A waveguide of width 3 with two bulges

x | 0 | 2 | 3 | 5 | 6 | 10 | 12 | 18 | 20 | 21
ceiling | 3 | 4 | 6 | 6 | 5 | 2 | 1 | 3 | 5 | 3
floor | 0 | 0 | 0 | 0 | 0 | 0 | 0 | 0 | 0 | 0

Two hard walls run straight between these heights, and level beyond them. Bound the eigenvalues λₙ of −∇² below the continuum.

Bounds are rounded outwards (lower ones down, upper ones up), and all levels with the potential V are rounded down. Gaps and percentages come from the printed numbers.

The continuum's edge is π²/9 = 1.096623. A cross-section of width w costs at least V = π²/w², so the lowest level of −f″ + Vf is a lower bound. Trial states f(x) times the local transverse ground state instead see W = V + (π²(a² + ab + b²)/3 + (a − b)²/4)/w², where a and b are the floor's and ceiling's slopes. So every level of −f″ + Wf is an upper bound (Born–Huang).

x | w | a, b | Ww²
0 to 2 | 3 to 4 | 0, 1/2 | 13π²/12 + 1/16 = 10.75
2 to 3 | 4 to 6 | 0, 2 | 7π²/3 + 1 = 24.03
3 to 5 | 6 | 0, 0 | π² = 9.870
5 to 6 | 6 to 5 | 0, −1 | 4π²/3 + 1/4 = 13.41
6 to 10 | 5 to 2 | 0, −3/4 | 19π²/16 + 9/64 = 11.86
10 to 12 | 2 to 1 | 0, −1/2 | 13π²/12 + 1/16 = 10.75
12 to 18 | 1 to 3 | 0, 1/3 | 28π²/27 + 1/36 = 10.26
18 to 20 | 3 to 5 | 0, 1 | 4π²/3 + 1/4 = 13.41
20 to 21 | 5 to 3 | 0, −2 | 7π²/3 + 1 = 24.03

At the energy edge − κ², the solution that decays on the left starts with f′/f = κ. By Sturm, a level lies lower exactly if f has a node or ends with f′/f < −κ. In unit steps, integrate with each step's least V at κ = 0.82, and with its largest W at κ = 0.66. The integration carries unrounded values.

to x | w there | least V | f′/f | largest W | f′/f
1 | 7/2 | 0.806 | 0.670 | 1.195 | 0.714
2 | 4 | 0.617 | 0.522 | 0.878 | 0.550
3 | 6 | 0.274 | 0.235 | 1.502 | 0.846
4 | 6 | 0.274 | 0.062 | 0.274 | 0.203
5 | 6 | 0.274 | −0.091 | 0.274 | −0.197
6 | 5 | 0.274 | −0.275 | 0.536 | −0.412
7 | 17/4 | 0.395 | −0.421 | 0.657 | −0.709
8 | 7/2 | 0.546 | −0.511 | 0.968 | −1.207
9 | 11/4 | 0.806 | −0.315 | 1.568 | −8.2
10 | 2 | 1.305 | 0.497 | 2.965 | node
11 | 3/2 | 2.467 | 1.352 | 4.780 | –
12 | 1 | 4.386 | 1.976 | 10.755 | –
13 | 4/3 | 5.552 | 2.261 | 10.263 | –
14 | 5/3 | 3.553 | 1.781 | 5.773 | –
15 | 2 | 2.467 | 1.447 | 3.695 | –
16 | 7/3 | 1.813 | 1.201 | 2.566 | –
17 | 8/3 | 1.388 | 1.010 | 1.885 | –
18 | 3 | 1.097 | 0.854 | 1.443 | –
19 | 4 | 0.617 | 0.574 | 1.490 | –
20 | 5 | 0.395 | 0.345 | 0.838 | –
21 | 3 | 0.395 | 0.234 | 2.670 | –

The first ends above −0.82 with no node, so no level is below 0.4242. The second has a node, so λ₁ ≤ 0.6611. These and finer steps give these levels, where with V only the first is a bound:

step | levels with V | with W
1 | 0.4294, 0.7627, 0.7996 | 0.6591
1/4 | 0.4584, 0.8525, 0.8657 | 0.5880, 1.0818
1/32 | 0.4689, 0.8862, 0.8881 | 0.5719, 1.0549

Cutting off a lead 1.5 widths down with a Robin wall of coefficient κ leaves a tail that costs at least its threshold minus κ². So λₙ is at least the smaller of that and the cut region's n-th level, which finite elements bound by Lehmann–Goerisch. The same functions, with tails that decay at the rate κ, give upper bounds. Binding is the edge minus the upper bound.

n | κ | lower | upper | binding/edge | gap/binding
1 | 0.7506 | 0.533096 | 0.533097 | 51.4% | 0.00018%
2 | 0.3483 | 0.975281 | 0.975283 | 11.1% | 0.0016%
3 | 0.2872 | 1.01405 | 1.01408 | 7.53% | 0.036%

Neumann cuts at x = 0 and 21 leave level 4 at or above 1.247, so exactly three levels lie below the edge. Of the binding energies of the first three, in steps of 1/32, V gives 111%, 173% and 253%, and W gives 93%, 34% and nothing.